The first gap of a non-separable two-dimensional optical lattice, without searching the zone

An atom in the infinite continuum has H = −(∂x² + 0.75∂y²) + V, of period 2π in each coordinate, with

V = −0.6 C₁ − 0.6 C₂ − 0.2 C₃ + 0.2 C₄
C₁ = cos x
C₂ = cos y
C₃ = cos x cos y
C₄ = cos 2y

All quantities are dimensionless, and Eₙ(k) is the nth Bloch level. Bound Δ = min E₂(k) − max E₁(k).

Bounds are rounded outwards (lower ones down, upper ones up). Percentages and bounds on Δ come from the printed numbers.

First compare with separable potentials. For factors in [−1, 1], a product falls short of 1 by at most the sum of their shortfalls, and is at most the mean of their squares. Both bounds are exact at the origin:

−1 + cos x + cos y ≤ C₃ ≤ 1/2 + (1/4) cos 2x + (1/4) cos 2y
V ≥ V₋ = −0.1 − 0.6 cos x − 0.05 cos 2x − 0.6 cos y + 0.15 cos 2y
V ≤ V₊ = 0.2 − 0.8 cos x − 0.8 cos y + 0.2 cos 2y

Their bands are sums of one-dimensional bands, whose edges are periodic or antiperiodic levels. Leaving out the constants:

axis | V₋: band 1 starts above | V₋: band 2 starts above | V₊: band 1 ends below
x | −0.164 | 0.505 | −0.215
y | −0.180 | 0.379 | −0.259

So E₁ ≤ 0.2 − 0.215 − 0.259 = −0.274 and, exciting along y, E₂ ≥ −0.1 − 0.164 + 0.379 = 0.115. That proves Δ ≥ 0.389.

Next put walls at x, y = ±π. Every Bloch state is allowed by free (Neumann) walls, and every state within hard (Dirichlet) walls obeys any Bloch condition. So at all k, E₂ is at least the second free level N₂, and E₁ at most the first hard level D₁. The box's states separate by parity. Term by term V ≥ −(0.6×1 + 0.6×1 + 0.2×1 + 0.2×1) = −1.6, and subdividing the cell proves V ≥ v = −1.21.

The factor cosⁿ(x/2) vanishes on the walls, and has ⟨−∂x²⟩ = n²/(8n − 4) and ⟨cos hx⟩ = n!²/[(n − h)!(n + h)!]. The product with n = 2 and 2 has kinetic energy 1/3 + 1/4, and ⟨C₁⟩ = 2/3, ⟨C₂⟩ = 2/3, ⟨C₃⟩ = 4/9 and ⟨C₄⟩ = 1/6. So D₁ ≤ −0.272.

N₂ is the least of the second all-even free level and the other parities' lowest ones. To see how one is bounded, take the lowest that is odd only in y.

function | kinetic energy t | mean square
f₁ = sin(y/2) | 0.1875 | 1/2
f₂ = cos x sin(y/2) | 1.1875 | 1/4
f₃ = sin(3y/2) | 1.6875 | 1/2
f₄ = cos x sin(3y/2) | 2.6875 | 1/4
f₅ = cos 2x sin(y/2) | 4.1875 | 1/4
f₆ = sin(5y/2) | 4.6875 | 1/2
f₇ = cos 2x sin(3y/2) | 5.6875 | 1/4
f₈ = cos x sin(5y/2) | 5.6875 | 1/4

C₁f₁ = f₂
C₂f₁ = −(1/2) f₁ + (1/2) f₃
C₃f₁ = −(1/2) f₂ + (1/2) f₄
C₄f₁ = −(1/2) f₃ + (1/2) f₆
Vf₁ = 0.3 f₁ − 0.5 f₂ − 0.4 f₃ − 0.1 f₄ + 0.1 f₆
C₁f₂ = (1/2) f₁ + (1/2) f₅
C₂f₂ = −(1/2) f₂ + (1/2) f₄
C₃f₂ = −(1/4) f₁ + (1/4) f₃ − (1/4) f₅ + (1/4) f₇
C₄f₂ = −(1/2) f₄ + (1/2) f₈
Vf₂ = −0.25 f₁ + 0.3 f₂ − 0.05 f₃ − 0.4 f₄ − 0.25 f₅ − 0.05 f₇ + 0.1 f₈

Orthogonal to f₁ and f₂, H ≥ t + v ≥ 1.6875 − 1.21 = 0.4775. So E = 0 is a lower bound if the Schur complement of H − E on f₁ and f₂ is nonnegative. Each other function lowers that by at most the product of its couplings over t + v − E, which leaves 1/2 × [[a, b], [b, c]], with
a = 0.4875 − 0.16/0.4775 − 0.005/1.4775 − 0.01/3.4775 ≥ 0.146
c = 0.74375 − 0.0025/0.4775 − 0.08/1.4775 − 0.03125/2.9775 − 0.00625/4.4775 ≥ 0.672
|b| = |−0.25 − 0.02/0.4775 − 0.02/1.4775| ≤ 0.306
As a > 0 and ac ≥ b², this level is at least 0. That is no better than the 0.115 from V₋.

In large bases of sines and cosines, Ritz's method and a Schur complement, with V ≥ −1.21 on the omitted functions, give:

walls | first function | its energy | lowest level | second level
free | 1 | 0 | [−0.387, −0.386] | [0.823, 0.824]
free | sin(y/2) | 0.4875 | [0.22122, 0.22123] | –
free | sin(x/2) | 0.55 | [0.349, 0.350] | –
free | sin(x/2) sin(y/2) | 0.9875 | [0.850, 0.851] | –
hard | cos(x/2) cos(y/2) | −0.2125 | [−0.30131, −0.30130] | –

So N₂ ≥ 0.22122, from the sin(y/2) level, D₁ ≤ −0.30130, and Δ ≥ 0.52252. Conversely, E₂ ≤ 0.22123 at k = (0, 1/2) and E₁ ≥ −0.30131 at (1/2, 1/2), so Δ ≤ 0.52254. Reflected in the walls, a box's states are Bloch states, and here the walls lose nothing within the precision. Smaller bases, with at least one function for each level, fall short of that upper bound on Δ as follows.

kinetic energy up to | free functions | N₂ ≥ | D₁ ≤ | Δ ≥ | relative shortfall | time
1 | 7 | −0.27 | −0.21 | −0.06 | 111% | 0.2 s
2.5 | 13 | 0.182 | −0.297 | 0.479 | 8.3% | 0.1 s
5 | 24 | 0.22096 | −0.30080 | 0.52176 | 0.15% | 33 ms
10 | 44 | 0.22122 | −0.30129 | 0.52251 | 0.0057% | 35 ms

Moving one pair of walls to 0 and 2π gives N₂ ≥ −0.331 and D₁ ≤ 0.397 for x; N₂ ≥ −0.356 and D₁ ≤ 0.296 for y. Each of these fails to separate the bands.